A ground-state bootstrap for the Heisenberg chain with second-neighbour Ising bonds

Each site n ∈ ℤ has a spin ½, with Pauli matrices Xₙ, Yₙ, Zₙ, and

H = Σₙ [XₙXₙ₊₁ + YₙYₙ₊₁ + ZₙZₙ₊₁ + 0.5 ZₙZₙ₊₂].

Without a trial state, bound ⟨XₙXₙ₊₂⟩ and the energy per site, e, in every translation-invariant ground state.

Bounds are rounded outwards (lower ones down, upper ones up). Widths and percentages come from the printed bounds.

A ground state is stationary and no local operator A can lower its energy, so ⟨[H, A]⟩ = 0 and ⟨A†[H, A]⟩ ≥ 0. Here

[H, Xₙ] = 2i(−Yₙ₋₁Zₙ + Zₙ₋₁Yₙ + YₙZₙ₊₁ − ZₙYₙ₊₁ + 0.5Zₙ₋₂Yₙ + 0.5YₙZₙ₊₂),
[H, Yₙ] = 2i(Xₙ₋₁Zₙ − Zₙ₋₁Xₙ − XₙZₙ₊₁ + ZₙXₙ₊₁ − 0.5Zₙ₋₂Xₙ − 0.5XₙZₙ₊₂),
[H, Zₙ] = 2i(−Xₙ₋₁Yₙ + Yₙ₋₁Xₙ + XₙYₙ₊₁ − YₙXₙ₊₁).

A semidefinite program over locally translation-invariant density matrices on four spins gives only ⟨XₙXₙ₊₂⟩ ≥ −1. Each line adds one equation, or the real part of one inequality, rescaled and with its strings translated to the origin. It was picked for its gain and brevity, from up to 12 violated ones tried at that step. Its value at the previous optimum and the program's new bound follow. Any last steps that gained almost nothing are left out.
- A = Y₁Y₂ + Z₁Z₂: ⟨2X₁X₂ + Y₁Y₂ + Z₁Z₂ − 2X₁X₃ + Z₁Z₃⟩ ≤ 0 (was 2.00), and now ⟨XₙXₙ₊₂⟩ ≥ −0.678.
- A = X₁X₂ + 2Y₁Y₂ + 2Z₁Z₂: ⟨8X₁X₂ + 5Y₁Y₂ + 3Z₁Z₂ − 8X₁X₃ − 4Y₁Y₃ + Z₁Z₃ − 2Z₁Z₄⟩ ≤ 0 (was 4.91), and now ⟨XₙXₙ₊₂⟩ ≥ −0.620.

Starting afresh from ⟨XₙXₙ₊₂⟩ ≤ 1:
- A = X₁ + iY₁Z₂ + 2iZ₁Y₂: ⟨8X₁X₂ + 8Y₁Y₂ + 7Z₁Z₂ + 8X₁X₃ + 4Y₁Y₃ + 4Z₁Z₃ − Z₁Z₄⟩ ≤ −2 (was 8.00), and now ⟨XₙXₙ₊₂⟩ ≤ 0.980.
- A = X₁ − 2X₂ − 2iY₁Z₂: ⟨4X₁X₂ − 22Y₁Y₂ − 24Z₁Z₂ − 8Y₁Y₃ − 13Z₁Z₃ − 2Z₁Z₄⟩ ≥ 12 (was 2.76), and now ⟨XₙXₙ₊₂⟩ ≤ 0.913.
- A = X₁X₂ + Y₁Y₂ − Z₁Z₂: ⟨2X₁X₂ + 2Y₁Y₂ + Z₁Z₂ + 2X₁X₃ + 2Y₁Y₃ − Z₁Z₄⟩ ≤ 0 (was 1.03), and now ⟨XₙXₙ₊₂⟩ ≤ 0.889.

Starting afresh from e ≤ 1.501:
- A = Y₁ − 2Y₂ − 2iZ₁X₂: ⟨22X₁X₂ − 4Y₁Y₂ + 26Z₁Z₂ + 4X₁X₃ + 17Z₁Z₃ + 4Z₁Z₄⟩ ≤ −12 (was 47.00), and now e ≤ 0.412.
- A = 2Z₁ − iX₁Y₂ + iY₁X₂: ⟨7X₁X₂ + 7Y₁Y₂ − 3Z₁Z₂ + 2X₁X₃ + 2Y₁Y₃ − Z₁Z₄⟩ ≤ −4 (was 6.86), and now e ≤ −0.207.
- A = X₁X₂ + Z₁Z₂: ⟨X₁X₂ + 2Y₁Y₂ + Z₁Z₂ − 2Y₁Y₃ + Z₁Z₃⟩ ≤ 0 (was 1.22), and now e ≤ −0.421.

The state may be averaged over complex conjugation and over the Pauli strings that commute with H, which settles many equations. With the remaining ones that fit the window (for single strings A within it), and the inequalities of all A on k adjacent spins, the bounds are as follows. Widths are those of e, relative to the estimate |e| ≈ 1.70685 from the trial state below.

spins | k | equations | ⟨XₙXₙ₊₂⟩ | e | width / |e| | time
3 | 1 | 0 | −1 to 1 | −1.915 to 0.001 | 112% | 0.06 s
4 | 2 | 0 | −0.576 to 0.880 | −1.915 to −0.891 | 60% | 0.1 s
5 | 3 | 6 | −0.035 to 0.488 | −1.795 to −1.317 | 28% | 0.3 s
6 | 4 | 24 | 0.141 to 0.430 | −1.795 to −1.528 | 16% | 8 s

A matrix-product state of bond dimension 32 has ⟨XₙXₙ₊₂⟩ = 0.3285 and proves e ≤ −1.70685. On six spins:

conditions | ⟨XₙXₙ₊₂⟩
equations only | −0.765 to 0.939
equations, k = 1 | −0.752 to 0.832
equations, k = 2 | −0.413 to 0.590
equations, k = 3 | 0.061 to 0.459
equations, k = 4 | 0.141 to 0.430
e ≤ −1.70685 only | 0.085 to 0.673
equations, k = 4, e ≤ −1.70685 | 0.245 to 0.429

The interval from commutators, of width 0.289, is 2.0 times narrower than the one from the trial energy, of width 0.588. On six spins positivity alone gives e ≥ −1.795, and commutators add nothing to these digits. Without a trial state, the best bounds are 0.141 ≤ ⟨XₙXₙ₊₂⟩ ≤ 0.430 and −1.795 ≤ e ≤ −1.528. They come from the first table's row for six spins. The programs' certificates are not printed.